Delsarte–Yudin bounds for 190 particles on the sphere S⁶ with the Gaussian core exp(−3r²)

N = 190 classical particles lie on the unit sphere in ℝ⁷, and r is the chord between two. The energy E sums exp(−3r²) over all 17955 pairs, and E₀ is its minimum.

Bounds are rounded outwards (lower ones down, upper ones up). Gaps come from the printed bounds, and shares of the gap are rounded so that they add up.

With t = x·y = 1 − r²/2, a pair has f(t) = exp(6t − 6). The zonal polynomials of S⁶ are P₁ = t, P₂ = (7t² − 1)/6, P₃ = (3t³ − t)/2, P₄ = (33t⁴ − 18t² + 1)/16, P₅ = (143t⁵ − 110t³ + 15t)/48, P₆ = (143t⁶ − 143t⁴ + 33t² − 1)/32, … By the addition theorem, each structure factor S_k = 1 + (1/95) Σ_pairs P_k(t) is a sum of squares. For h = Σ c_k P_k,
E = 18050 c₀ − 95 h(1) + Σ_pairs (f − h) + 95 Σ_(k≥1) c_k S_k,
so E₀ ≥ 18050 c₀ − 95 h(1) if h ≤ f and c₁, c₂, … ≥ 0.

Where should h touch f? The uniform moments are ⟨t^j⟩ = 0, 1/7, 0, 1/21, 0, 5/231, 0, 5/429, … If S₁ to S_m vanished, a particle's 189 partners would have Σ t^j = 190⟨t^j⟩ − 1 = −1, 183/7, −1, 169/21, −1, 719/231, −1, 521/429, … up to j = m. Rule m, the Gauss or Radau quadrature for these sums, puts w partners at each root t of a polynomial. As f's derivatives are nonnegative, its Hermite interpolant there is an h ≤ f. Each has c_k ≥ 0, and proves E₀ ≥ 95 Σ w f. The last column is the rule's own 1 + Σ w P_(m+1)(t), which no real configuration can make negative. All entries are calculated from the unrounded t and w.
m | polynomial | t (w) | f(t) | lower bound | S_(m+1)
1 | 189t + 1 | −0.005 (189) | 0.002401 | 43 | −30
2 | (t + 1)(329t − 44) | −1 (23.18), 0.134 (165.82) | 6.144×10⁻⁶, 0.005530 | 87 | −33
3 | 637t² + 21t − 88 | −0.389 (91.66), 0.356 (97.34) | 0.0002409, 0.02093 | 195.6 | −9.1
4 | (t + 1)(396t² − 67t − 44) | −1 (5.02), −0.259 (108.77), 0.428 (75.21) | 6.144×10⁻⁶, 0.0005231, 0.03242 | 237.0 | −9.1
5 | 465t³ + 63t² − 141t − 7 | −0.599 (35.7), −0.049 (103.63), 0.513 (49.67) | 6.796×10⁻⁵, 0.001848, 0.05380 | 272.25 | −2.5
6 | (t + 1)(2211t³ − 99t² − 603t + 11) | −1 (1.25), −0.510 (48.18), 0.018 (96.6), 0.536 (42.97) | 6.144×10⁻⁶, 0.0001165, 0.002765, 0.06185 | 278.38 | −0.90
7 | 1287t⁴ + 924t³ − 450t² − 252t + 11 | −0.843 (4.47), −0.458 (51.11), 0.041 (92.11), 0.542 (41.32) | 1.577×10⁻⁵, 0.0001592, 0.003169, 0.06388 | 279.26 | 3.6
At m = 8, the rule has a root outside (−1, 1). Rule 7 has S₉ = 2.9, S₁₀ = −1.5, S₁₁ = 0.12, S₁₂ = 1.9, S₁₃ = 1.2.

For an explicit h of degree 5, round the nodes to −0.6, −0.6, 0, 0, 0.5, 0.5 (doubled where h is tangent). Calculated unrounded and shown to 6 decimals, f's divided differences are
order 0: 0.000068, 0.000068, 0.002479, 0.002479, 0.049787, 0.049787
order 1: 0.000406, 0.004018, 0.014873, 0.094617, 0.298722
order 2: 0.00602, 0.01809, 0.159488, 0.408212
order 3: 0.020117, 0.128544, 0.497447
order 4: 0.09857, 0.335366
order 5: 0.21527
h = 0.000068 + 0.000406(t + 0.6) + 0.00602(t + 0.6)² + 0.020117(t + 0.6)²t + 0.09857(t + 0.6)²t² + 0.21527(t + 0.6)²t²(t − 0.5)
= 0.002479 + 0.014873t + 0.026897t² + 0.086736t³ + 0.249258t⁴ + 0.21527t⁵
= 0.018191 + 0.076401 P₁ + 0.139591 P₂ + 0.168219 P₃ + 0.120853 P₄ + 0.072258 P₅.
Here f − h = (t + 0.6)²t²(t − 0.5)² f⁽⁶⁾(ξ)/720 ≥ 0, h(1) = 0.59551 and E₀ ≥ 271.7.

Rule 7 violates S₁₀ ≥ 0. Linear programs go further, with h ≤ f proved in interval arithmetic.
degree | k > 7 held at S_k ≈ 0 | nearest shells t (w) with w ≥ 0.01, uncertified | lower bound | next S_k ≤ −0.002 (k ≤ 24) | seconds
10 | 10 | −0.424 (48.02), 0.047 (90.12), 0.542 (41.03) | 279.35 | S₁₁ = −1.2 | 0.05
11 | 10, 11 | −0.282 (31.15), 0.062 (83.28), 0.544 (40.52) | 279.45 | – | 0.04

The best of 381 numerical descents has, numerically, 18 kinds of site, with t from −1 to 0.712. Its verified energy gives 279.45 ≤ E₀ ≤ 280.58. Random positions average 363.67, so the correlation energy (the amount that the upper bound saves) is 83.09. Relative to the correlation energy, the gap is 286% at degree 1, 233% at 2, 102% at 3, 52% at 4, 10% at 5, 2.6% at 6, 1.6% at 7, 1.5% at 10 and 1.4% at 11.

Of the remaining gap of 1.13, Σ (f − h) supplies 55.8% (all shares are uncertified, and from unrounded values). Here the trial's pairs are assigned to the relaxed optimum's nearest shell in t:
r | partners, relaxed | partners, trial | share of gap
0.955 | 40.5 | 46.06 | 47.2%
1.369 | 83.3 | 87.45 | 6.2%
1.601 | 31.2 | 18.02 | 0.4%
1.763 | 32.4 | 36.17 | 0.4%
1.969 | 1.63 | 1.29 | 1.6%
The S_k supply 44.2%. Forbidding P_k at degree 11 adds the last column to the relative gap. A 0 means zero within the solvers' tolerance.
k | c_k | relaxed S_k | trial S_k | share of gap | loss
1 | 0.0809 | 0 | 0 | 0% | 331%
2 | 0.157 | 0 | 0.00053 | 0.7% | 260%
3 | 0.193 | 0 | 0.00020 | 0.3% | 197%
4 | 0.168 | 0 | 0.00055 | 0.8% | 89%
5 | 0.107 | 0 | 0.0029 | 2.6% | 41%
6 | 0.0474 | 0 | 0.045 | 17.9% | 6.6%
7 | 0.0117 | 0 | 0.14 | 13.8% | 0.64%
8 | 0 | 4.0 | 4.5 | 0% | 0
9 | 0 | 1.5 | 0.14 | 0% | 0
10 | 0.00183 | 0 | 0.40 | 6.1% | 0.23%
11 | 0.00148 | 0 | 0.16 | 2.0% | 0.12%

No slack term can exceed the gap, so a ground state has S₁ ≤ 1.13/(95c₁) ≤ 0.15, or |Σx| ≤ 5.4.